Ground-state conditions on ⟨X⟩ for the mixed-field Ising antiferromagnet on a five-coordinated hexagonal net, J = (1, 1, 1), g = 5, h = 2

Spins 1/2 with Pauli matrices X, Y, Z sit on an infinite five-coordinated hexagonal net. Its 3D cell has six sites (A1 to A6), and A1(1,1,0) is A1 shifted by (1,1,0) cells. Each cell's 15 bonds form three symmetry classes:
class 1, J₁ = 1: A1–A1(1,1,0), A2–A2(1,0,0), A3–A3(1,0,0), A4–A4(0,1,0), A5–A5(0,1,0), A6–A6(1,1,0) (making chains)
class 2, J₂ = 1: A1–A6(0,0,1), A2–A3, A4–A5 (making dimers)
class 3, J₃ = 1: A1–A2, A1–A2(0,1,0), A3–A4, A3–A4(−1,−1,0), A5–A6, A5–A6(1,0,0) (making chains)
H = Σ J ZᵢZⱼ − h Σ Xᵢ − g Σ Zᵢ counts each bond once, with g = 5 and h = 2. Bound x, the mean of ⟨X⟩ over the sites, from both sides, for every periodic state that has the least energy per site, e.

Bounds and ranges are rounded outwards (lower ends down, upper ends up). Widths and percentages come from the printed numbers.

Let z₁, z₂, z₃ be the means of ⟨ZZ⟩ over each class, x that of ⟨X⟩ over the sites and m that of ⟨Z⟩ over the sites. Then e = z₁ + 0.5 z₂ + z₃ − 2x − 5m. A ground state is stationary, ⟨[H, O]⟩ = 0 for any local O. It is also stable, ⟨P†[H, P]⟩ ≥ 0, as no local operator P can lower its energy (Bratteli–Kishimoto–Robinson). Both conditions are linear in the state, so they survive averaging over symmetries.

Call A1 site 0 and its neighbours A1(1,1,0), A1(−1,−1,0), A6(0,0,1), A2, A2(0,1,0) sites 1 to 5. Then
  [H, Z₀]/2i = 2Y₀
  [H, Y₀]/2i = 5X₀ − 2Z₀ − X₀Z₁ − X₀Z₂ − X₀Z₃ − X₀Z₄ − X₀Z₅
For P = aZ₀ + ibY₀, stability reads a²(2x) + 2ab(2) + b²(5m + 2x − 2z₁ − z₂ − 2z₃) ≥ 0 for all real a and b. In particular a = ±b gives 4x + 5m − 2z₁ − z₂ − 2z₃ + 4 ≥ 0 and 4x + 5m − 2z₁ − z₂ − 2z₃ − 4 ≥ 0.
Stationarity of Y₀Z₁, with equivalent strings merged, is
  −x + 5⟨X₀Z₁⟩ + 2⟨Y₀Y₁⟩ − 2z₁ − ⟨X₀Z₁Z₂⟩ − ⟨X₀Z₁Z₃⟩ − ⟨X₀Z₁Z₄⟩ − ⟨X₀Z₁Z₅⟩ = 0.

Any state bounds e from above. These repeat a unit along the given cell vectors, perhaps with commuting or disjoint gates on top, so that interval arithmetic can evaluate them on the infinite lattice.
optimized unit | repeated by | e ≤
six unentangled spins | (1,0,0) (0,1,0) (0,0,1) | −3.7136
six spins with 15 commuting gates exp(−iθSᶻSᶻ), one a bond, in local axes | (1,0,0) (0,1,0) (0,0,1) | −3.7816
one 16-site and one 8-site cluster | (2,0,0) (0,2,0) (0,0,1) | −3.7536
one 16-site and one 8-site cluster joined by six 4-site gates | (2,0,0) (1,2,0) (1,0,1) | −3.7804

The matrix ⟨P†Q⟩ over any list of operators is positive semidefinite in every state. A ground state averaged over symmetries keeps its energy, so entries can be equated under translations and 12 point operations, and many vanish or coincide by spin symmetries and time reversal. Optimizing over the remaining entries, or moments, is a semidefinite program, whose dual certificate is verified in interval arithmetic. The list is centred on A1, with 1 included, and reach is the sum of an operator's sites' distances from the centre, in bonds. This positivity uses X, Y, Z to reach 2 (66); H's own bond strings to reach 1 (5); other Pauli strings on bonds to reach 1 (40). Stability uses X, Y, Z to reach 1 (18); bond strings to reach 1 (45). The equations come from those short products O of two listed operators whose commutator needs no new moment. Each row minimizes and maximizes x, and also e where no trial energy is assumed.
row | constraints | moments | equations | x | width, of the possible 2 | e | seconds for x
1 | positivity, and e at most the unentangled state's | 716 | 0 | 0.627 to 0.851 | 11% | ≥ −3.7984 | 2
2 | positivity, and e at most the best trial state's | 716 | 0 | 0.700 to 0.800 | 5.0% | ≥ −3.7984 | 1
3 | positivity and stationarity, with no trial state | 716 | 23 | −0.388 to 0.763 | 58% | −3.7981 to 7.6992 | 0.9
4 | row 3, and stability for P on one site | 716 | 23 | 0.699 to 0.763 | 3.2% | −3.7981 to −3.7052 | 1
5 | row 3, and stability for sums of one-site operators | 716 | 23 | 0.731 to 0.763 | 1.6% | −3.7981 to −3.7676 | 1
6 | row 5, with bond strings in those sums | 1242 | 91 | 0.745 to 0.761 | 0.80% | −3.7981 to −3.7825 | 5
7 | row 6 without stationarity | 1242 | 0 | 0.739 to 0.762 | 1.2% | −3.7984 to −3.7800 | 4
8 | row 6, and e at most the best trial state's | 1242 | 91 | 0.745 to 0.761 | 0.80% | ≥ −3.7981 | 5
9 | row 8 with longer lists | 3105 | 133 | 0.747 to 0.761 | 0.70% | ≥ −3.7955 | 50

A row inherits any bound of a row whose constraints it includes, where that is tighter than its own solve gave. Row 9 takes X, Y, Z to reach 3 (192); H's own bond strings to reach 3 (25) for positivity. The trial energy alone (row 2) leaves a window of 0.1, stability and stationarity alone (row 6) leave 0.016, and together (row 8) they leave 0.016. With no wavefunction at all, the conditions prove e ≤ −3.7825, which beats every trial state here.

The rows' certificates aren't printed. Row 9 gives the best lower bound on e, and row 6 the best upper one. So −3.7955 ≤ e ≤ −3.7825, which is 0.0689 to 0.0819 below the unentangled state's −3.7136.
The result is 0.747 ≤ x ≤ 0.761, from row 9. The unentangled state has 0.756, and the best trial state has 0.762, which is ruled out. Row 8 also bounds other symmetry-averaged means:
mean | proved range
z₁ | 0.241 to 0.316
z₂ | 0.243 to 0.318
z₃ | 0.243 to 0.317
ZZ on A1–A2(−1,0,0) (2 steps apart) | 0.357 to 0.425
ZZ on A1–A1(0,1,0) (2 steps apart) | 0.329 to 0.421
ZZ on A1–A1(1,0,0) (3 steps apart) | 0.244 to 0.431

At other fields, row 6 needs no trial state to give:
h | x | e | width of e's range, relative to its lower end
0.5 | 0.533 to 0.601 | −2.7745 to −2.7400 | 1.2%
1 | 0.630 to 0.672 | −3.0878 to −3.0580 | 0.97%
1.5 | 0.696 to 0.723 | −3.4313 to −3.4094 | 0.64%
2.5 | 0.781 to 0.791 | −4.1831 to −4.1718 | 0.27%
3 | 0.809 to 0.816 | −4.5827 to −4.5743 | 0.18%
4 | 0.849 to 0.853 | −5.4149 to −5.4099 | 0.092%